Checking a proposed bound for the Majorana–Hubbard model on a graph of six sites and ten bonds

The γᵢ are Hermitian, with γᵢγⱼ + γⱼγᵢ = 2δᵢⱼ, and act on 8 states, of both fermion parities. A string is a Hermitian product such as iγ₁γ₂, and squares to 1. A bound on the lowest eigenvalue E₀ is claimed by adding the numbered lines. Is the proof sound, and is the claim true?
  (a) H = 3iγ₁γ₂ + 2iγ₁γ₃ − 2iγ₂γ₃ + 2iγ₂γ₄ − 2iγ₃γ₄ + 2iγ₃γ₅ + 2iγ₃γ₆ + 3iγ₄γ₅ + 3iγ₄γ₆ + 3iγ₅γ₆ + γ₁γ₂γ₃γ₆ − γ₂γ₃γ₄γ₅ − γ₂γ₃γ₅γ₆
    (1) 3iγ₁γ₂ + 2iγ₁γ₃ − 2iγ₂γ₃ + 2iγ₃γ₆ ≥ −√21, as these anticommute
    (2) 2iγ₂γ₄ − 2iγ₃γ₄ + 3iγ₄γ₅ + 3iγ₄γ₆ − γ₂γ₃γ₅γ₆ ≥ −3√3, as these anticommute
    (3) 2iγ₃γ₅ + γ₁γ₂γ₃γ₆ + 3iγ₅γ₆ ≥ −√14, as these anticommute
    (4) −γ₂γ₃γ₄γ₅ ≥ −1
    Claim: E₀ ≥ −1 − 3√3 − √14 − √21
  (b) H = −2iγ₁γ₂ − 2iγ₁γ₃ + iγ₂γ₃ + iγ₂γ₄ − 2iγ₃γ₄ + iγ₃γ₅ + iγ₃γ₆ + iγ₄γ₅ + iγ₄γ₆ − 2iγ₅γ₆ + γ₂γ₃γ₄γ₆ + 2γ₂γ₃γ₅γ₆
    (1) iγ₂γ₄ + iγ₃γ₆ + γ₂γ₃γ₄γ₆ ≥ −1, as the strings commute, and their product keeps the three terms from all being negative
    (2) iγ₂γ₃ − 2iγ₅γ₆ + 2γ₂γ₃γ₅γ₆ ≥ −3, as one term is frustrated
    (3) −2iγ₁γ₂ − 2iγ₁γ₃ ≥ −2√2, as these anticommute
    (4) −2iγ₃γ₄ + iγ₃γ₅ + iγ₄γ₅ + iγ₄γ₆ ≥ −√7, as these anticommute
    Claim: E₀ ≥ −4 − 2√2 − √7

Proved bounds are rounded outwards (lower ones down, upper ones up). Percentages come from the rounded numbers as printed.

(a) Line by line:
(1) iγ₁γ₂ and iγ₃γ₆ commute, and leave the cross term 2(3iγ₁γ₂)(2iγ₃γ₆) = −12γ₁γ₂γ₃γ₆. The square is 21 − 12γ₁γ₂γ₃γ₆, so the minimum is −√33, not −√21.
(2) (2iγ₂γ₄ − 2iγ₃γ₄ + 3iγ₄γ₅ + 3iγ₄γ₆ − γ₂γ₃γ₅γ₆)² = 27, so the minimum is −3√3.
(3) (2iγ₃γ₅ + γ₁γ₂γ₃γ₆ + 3iγ₅γ₆)² = 14, so the minimum is −√14.
(4) (−γ₂γ₃γ₄γ₅)² = 1, so the minimum is −1.
The left sides add up to H. With line (1) corrected, the argument proves only E₀ ≥ −√33 − 3√3 − √14 − 1 = −1 − 3√3 − √14 − √33 ≥ −15.6824, against the claimed −1 − 3√3 − √14 − √21 ≈ −14.5204.

For an upper bound, start from the state with iγ₁γ₂ = iγ₅γ₆ = −1, iγ₃γ₄ = 1. With c = cos θ and s = sin θ, U = exp(iθG/2) has U†PU = cP + i·sPG if P anticommutes with G. Apply U in turn for
  G = iγ₄γ₅, c₁ = 21/29, s₁ = −20/29
  G = iγ₁γ₄, c₂ = 4/5, s₂ = −3/5
  G = iγ₁γ₃, c₃ = 15/17, s₃ = 8/17
Only products of the fixed strings have nonzero means in the starting state, so ⟨iγ₁γ₂⟩ = −c₂c₃ = −12/17, ⟨iγ₁γ₃⟩ = c₁s₂ = −63/145, ⟨iγ₂γ₃⟩ = c₂s₃ = 32/85, ⟨iγ₂γ₄⟩ = s₂ = −3/5, ⟨iγ₃γ₄⟩ = c₁c₂c₃ = 252/493, ⟨iγ₃γ₅⟩ = s₁c₃ = −300/493, ⟨iγ₃γ₆⟩ = −s₁s₂s₃ = −96/493, ⟨iγ₄γ₅⟩ = ⟨γ₁γ₂γ₃γ₆⟩ = 0, ⟨iγ₄γ₆⟩ = s₁c₂ = −16/29, ⟨iγ₅γ₆⟩ = −c₁ = −21/29, ⟨γ₂γ₃γ₄γ₅⟩ = s₁s₂c₃ = 180/493, ⟨γ₂γ₃γ₅γ₆⟩ = c₁c₂s₃ = 672/2465. This gives ⟨H⟩ = 3·(−12/17) + 2·(−63/145) − 2·(32/85) + 2·(−3/5) − 2·(252/493) + 2·(−300/493) + 2·(−96/493) + 3·(−16/29) + 3·(−21/29) − 180/493 − 672/2465 ≤ −12.0336. That does not contradict the claim.

On any set of mutually anticommuting strings P, Σ⟨P⟩² ≤ 1, because the operator Σ⟨P⟩P has the mean Σ⟨P⟩² and squares to that same number. These inequalities can be added with weights. The weighted sets
  3 × {iγ₁γ₂, iγ₁γ₃, iγ₂γ₃}
  1 × {iγ₁γ₂, iγ₂γ₃, iγ₂γ₄}
  2 × {iγ₁γ₃, iγ₂γ₃, iγ₃γ₄, iγ₃γ₅, iγ₃γ₆}
  3 × {iγ₃γ₅, iγ₄γ₅, iγ₅γ₆}
  3 × {iγ₃γ₆, iγ₄γ₆, iγ₅γ₆, γ₂γ₃γ₄γ₅}
  1 × {iγ₁γ₂, iγ₁γ₃, γ₂γ₃γ₄γ₅, γ₂γ₃γ₅γ₆}
  3 × {iγ₂γ₄, iγ₃γ₄, iγ₄γ₅, iγ₄γ₆, γ₂γ₃γ₅γ₆}
  2 × {iγ₂γ₄, iγ₃γ₄, iγ₄γ₆, γ₁γ₂γ₃γ₆, γ₂γ₃γ₅γ₆}
add up to 5⟨iγ₁γ₂⟩² + 6⟨iγ₁γ₃⟩² + 6⟨iγ₂γ₃⟩² + 6⟨iγ₂γ₄⟩² + 7⟨iγ₃γ₄⟩² + 5⟨iγ₃γ₅⟩² + 5⟨iγ₃γ₆⟩² + 6⟨iγ₄γ₅⟩² + 8⟨iγ₄γ₆⟩² + 6⟨iγ₅γ₆⟩² + 2⟨γ₁γ₂γ₃γ₆⟩² + 4⟨γ₂γ₃γ₄γ₅⟩² + 6⟨γ₂γ₃γ₅γ₆⟩² ≤ 18. By Cauchy–Schwarz, with each squared coupling divided by its coefficient in that sum,
  ⟨H⟩² ≤ 18·(9/5 + 4/6 + 4/6 + 4/6 + 4/7 + 4/5 + 4/5 + 9/6 + 9/8 + 9/6 + 1/2 + 1/4 + 1/6) = 27753/140,
so E₀ ≥ −14.0797. The claim is true, though its proof was not sound.

Hence −14.0797 ≤ E₀ ≤ −12.0336, a gap of 17% of the trial energy's depth below the spectrum's mean (at 0). Numerically (uncertified) E₀ ≈ −12.1429, so the lower bound has 95% of the slack.

(b) Line by line:
(1) (iγ₂γ₄)(iγ₃γ₆) = γ₂γ₃γ₄γ₆, so when the first two terms are negative the third is positive. The cheapest term to give up leaves −1.
(2) (iγ₂γ₃)(−iγ₅γ₆) = γ₂γ₃γ₅γ₆, so when the first two terms are negative the third is positive. The cheapest term to give up leaves −3.
(3) (−2iγ₁γ₂ − 2iγ₁γ₃)² = 8, so the minimum is −2√2.
(4) iγ₃γ₅ and iγ₄γ₆ commute, and leave the cross term 2(iγ₃γ₅)(iγ₄γ₆) = 2γ₃γ₄γ₅γ₆. The square is 7 + 2γ₃γ₄γ₅γ₆, so the minimum is −3, not −√7.
The left sides add up to H. With line (4) corrected, the argument proves only E₀ ≥ −1 − 3 − 2√2 − 3 = −7 − 2√2 ≥ −9.8285, against the claimed −4 − 2√2 − √7 ≈ −9.4742.

For an upper bound, start from the state with iγ₁γ₂ = iγ₃γ₄ = iγ₅γ₆ = 1. Apply U in turn for
  G = iγ₁γ₄, c₁ = 4/5, s₁ = 3/5
  G = iγ₄γ₆, c₂ = 12/13, s₂ = −5/13
Then ⟨iγ₁γ₂⟩ = c₁ = 4/5, ⟨iγ₁γ₃⟩ = s₁ = 3/5, ⟨iγ₂γ₃⟩ = ⟨iγ₃γ₅⟩ = ⟨iγ₄γ₆⟩ = ⟨γ₂γ₃γ₄γ₆⟩ = ⟨γ₂γ₃γ₅γ₆⟩ = 0, ⟨iγ₂γ₄⟩ = −s₁c₂ = −36/65, ⟨iγ₃γ₄⟩ = c₁c₂ = 48/65, ⟨iγ₃γ₆⟩ = c₁s₂ = −4/13, ⟨iγ₄γ₅⟩ = s₂ = −5/13, ⟨iγ₅γ₆⟩ = c₂ = 12/13. This gives ⟨H⟩ = −2·(4/5) − 2·(3/5) − 36/65 − 2·(48/65) − 4/13 − 5/13 − 2·(12/13) = −479/65 ≤ −7.3692. That does not contradict the claim.

The weighted sets
  1 × {iγ₁γ₂, iγ₂γ₃, iγ₂γ₄}
  5 × {iγ₁γ₃, iγ₂γ₃, iγ₃γ₄, iγ₃γ₅, iγ₃γ₆}
  4 × {iγ₃γ₅, iγ₄γ₅, iγ₅γ₆, γ₂γ₃γ₄γ₆}
  3 × {iγ₃γ₆, iγ₄γ₆, iγ₅γ₆}
  7 × {iγ₁γ₂, iγ₁γ₃, γ₂γ₃γ₄γ₆, γ₂γ₃γ₅γ₆}
  5 × {iγ₂γ₄, iγ₃γ₄, iγ₄γ₅, iγ₄γ₆, γ₂γ₃γ₅γ₆}
add up to 8⟨iγ₁γ₂⟩² + 12⟨iγ₁γ₃⟩² + 6⟨iγ₂γ₃⟩² + 6⟨iγ₂γ₄⟩² + 10⟨iγ₃γ₄⟩² + 9⟨iγ₃γ₅⟩² + 8⟨iγ₃γ₆⟩² + 9⟨iγ₄γ₅⟩² + 8⟨iγ₄γ₆⟩² + 7⟨iγ₅γ₆⟩² + 11⟨γ₂γ₃γ₄γ₆⟩² + 12⟨γ₂γ₃γ₅γ₆⟩² ≤ 25. By Cauchy–Schwarz,
  ⟨H⟩² ≤ 25·(4/8 + 4/12 + 1/6 + 1/6 + 4/10 + 1/9 + 1/8 + 1/9 + 1/8 + 4/7 + 1/11 + 4/12) = 210295/2772,
so E₀ ≥ −8.7100. The claim is true, though its proof was not sound.

Hence −8.7100 ≤ E₀ ≤ −7.3692, a gap of 18% of the trial energy's depth below the spectrum's mean (at 0). Numerically E₀ ≈ −7.4707, so the lower bound has 92% of the slack.